Bounds on the width of the lowest band of a planar rotor in the potential −5 cos 2φ + cos 3φ − 5 cos 4φ

A planar rotor has H = (n − g)² + V in units of its rotational constant, with V = −5 cos 2φ + cos 3φ − 5 cos 4φ and n = −i d/dφ on functions of period 2π. A flux of g quanta threads its ring. Bound the width of the lowest band, Δ, which is the ground energy at g = ½ minus that at g = 0.

Bounds, including derived ones, are rounded outwards (lower ones down, upper ones up). The relative width of Δ's interval comes from the printed numbers.

Gauging g away makes ψ periodic at g = 0 and antiperiodic at g = ½. Let E₀ be the lowest periodic level, and E₊ and E₋ the lowest even and odd antiperiodic ones, so that Δ = min(E₊, E₋) − E₀. In z = cos φ, V = −40z⁴ + 4z³ + 30z² − 3z. Each of these states has the sign of a known function G, so μₜ = ∫zᵗ Gψ dφ are moments of a positive measure (Handy and Bessis). Write (H − E)Gh = GR, with primes for d/dz. Then ∫GRψ = 0 for h = zᵗ is their recursion, and their Hankel minors are nonnegative.
For E₀, with G = 1 and μ₀ = 1:
  R = (z² − 1)h″ + zh′ + (−40z⁴ + 4z³ + 30z² − 3z − E)h
  −40μₜ₊₄ + 4μₜ₊₃ + 30μₜ₊₂ − 3μₜ₊₁ + [t² − E]μₜ − t(t − 1)μₜ₋₂ = 0
  μ₄ = −0.025E − 0.075μ₁ + 0.75μ₂ + 0.1μ₃
  μ₅ = (−E + 7μ₁ − 10Eμ₁ + 304μ₃)/400
  μ₆ = (−100 − 38E − 109μ₁ − 5Eμ₁ + 1325μ₂ − 50Eμ₂ + 152μ₃)/2000
  μ₂μ₄ − μ₃² = −0.025Eμ₂ − 0.075μ₁μ₂ + 0.75μ₂² + 0.1μ₂μ₃ − μ₃² ≥ 0
For E₊, with G = cos(φ/2) and μ₀ = 1:
  R = (z² − 1)h″ + (2z − 1)h′ + (−40z⁴ + 4z³ + 30z² − 3z + 0.25 − E)h
  −40μₜ₊₄ + 4μₜ₊₃ + 30μₜ₊₂ − 3μₜ₊₁ + [0.25(2t + 1)² − E]μₜ − tμₜ₋₁ − t(t − 1)μₜ₋₂ = 0
  μ₄ = (1 − 4E − 12μ₁ + 120μ₂ + 16μ₃)/160
  μ₅ = (−39 − 4E + 78μ₁ − 40Eμ₁ + 1216μ₃)/1600
  μ₆ = (−382 − 152E − 811μ₁ − 20Eμ₁ + 5750μ₂ − 200Eμ₂ + 608μ₃)/8000
  μ₂μ₄ − μ₃² = (μ₂ − 4Eμ₂ − 12μ₁μ₂ + 120μ₂² + 16μ₂μ₃ − 160μ₃²)/160 ≥ 0
For E₋, with G = sin(φ/2) and μ₀ = 1:
  R = (z² − 1)h″ + (2z + 1)h′ + (−40z⁴ + 4z³ + 30z² − 3z + 0.25 − E)h
  −40μₜ₊₄ + 4μₜ₊₃ + 30μₜ₊₂ − 3μₜ₊₁ + [0.25(2t + 1)² − E]μₜ + tμₜ₋₁ − t(t − 1)μₜ₋₂ = 0
  μ₄ = (1 − 4E − 12μ₁ + 120μ₂ + 16μ₃)/160
  μ₅ = (41 − 4E + 78μ₁ − 40Eμ₁ + 1216μ₃)/1600
  μ₆ = (−342 − 152E − 11μ₁ − 20Eμ₁ + 5750μ₂ − 200Eμ₂ + 608μ₃)/8000
  μ₂μ₄ − μ₃² = (μ₂ − 4Eμ₂ − 12μ₁μ₂ + 120μ₂² + 16μ₂μ₃ − 160μ₃²)/160 ≥ 0

An h with R > 0 contradicts this, and so excludes E. For G = 1 and E = −4.3,
  h = −z⁸ + 2z⁷ + 3z⁶ − 0.4z⁵ − 1.7z⁴ + 0.2z³ + 0.44z² + 0.58z + 0.25
  h′ = −8z⁷ + 14z⁶ + 18z⁵ − 2z⁴ − 6.8z³ + 0.6z² + 0.88z + 0.58
  h″ = −56z⁶ + 84z⁵ + 90z⁴ − 8z³ − 20.4z² + 1.2z + 0.88
  R = 40z¹² − 84z¹¹ − 142z¹⁰ + 91z⁹ + 82.1z⁸ + 70.8z⁷ + 110.3z⁶ − 106.06z⁵ − 119.59z⁴ + 27.74z³ + 29.812z² + 1.124z + 0.195
R is positive for −1 < z < 1, with minimum 0.0021 at z ≈ −0.967. Here h changes sign at z ≈ −0.470. Kept only where h < 0, so that hR < 0, the test function is a trial state of energy below E, so E₀ < −4.3.
For G = sin(φ/2) and E = −5,
  h = z⁶ + z⁵ − 0.2z³ + 0.2z² + 0.18z + 0.0962
  h′ = 6z⁵ + 5z⁴ − 0.6z² + 0.4z + 0.18
  h″ = 30z⁴ + 20z³ − 1.2z + 0.4
  R = −40z¹⁰ − 36z⁹ + 34z⁸ + 35z⁷ + 35.45z⁶ + 28.85z⁵ − 21.528z⁴ − 18.2652z³ + 3.996z² + 2.6164z + 0.28505
R is positive for −1 < z < 1. As h > 0 too, the local energy E + R/h exceeds E, and E₋ > −5 (Barta).
The table has the best bounds found as more moments are used, each with an exactly checked h. Diagonalization guides the search for E.

moments up to | E₀ | E₊ | E₋ | Δ | seconds
z⁴ | [−11.1, 6.6] | [−10.8, 6.9] | [−10.8, 6.9] | ≤ 18 | 0.07
z⁶ | [−7.9, 4.8] | [−6.8, 4.8] | [−7.2, 6.2] | ≤ 12.7 | 0.09
z⁸ | [−6.1, 0.1] | [−4.4, 2.1] | [−5.9, 2.1] | ≤ 8.2 | 0.1
z¹⁰ | [−5.1, −2.8] | [−3.62, −2.7] | [−4.93, −3.9] | ≤ 1.2 | 0.1
z¹² | [−4.70, −4.35] | [−3.36, −3.20] | [−4.65, −4.45] | ≤ 0.25 | 0.1
z¹⁶ | [−4.5620, −4.5529] | [−3.2894, −3.2859] | [−4.5596, −4.5550] | ≤ 0.007 | 0.2
z²⁰ | [−4.55752, −4.55738] | [−3.287704, −3.287662] | [−4.557417, −4.557357] | ≤ 0.000163 | 0.3
z²⁴ | [−4.5574491, −4.5574478] | [−3.28768384, −3.28768352] | [−4.55738826, −4.55738777] | [0.00005954, 0.00006133] | 0.4
z²⁸ | [−4.5574484621, −4.5574484553] | [−3.2876836860, −3.2876836844] | [−4.5573880235, −4.5573880208] | [0.0000604318, 0.0000604413] | 0.6

The last interval for Δ has a width of 1.6×10⁻⁴ times its midpoint. At g = ½ the ground state is odd about φ = 0 in this gauge, and the first excitation energy lies in [1.2697043348, 1.2697043391].

The same method gives Δ as the moment of inertia is scaled, with V and the unit of energy kept. The factors 2 and 3 were not tried, as diagonalization gives too small a Δ there.

factor | Δ
0.5 | [0.022531, 0.022544]
1 | [0.0000604318, 0.0000604413]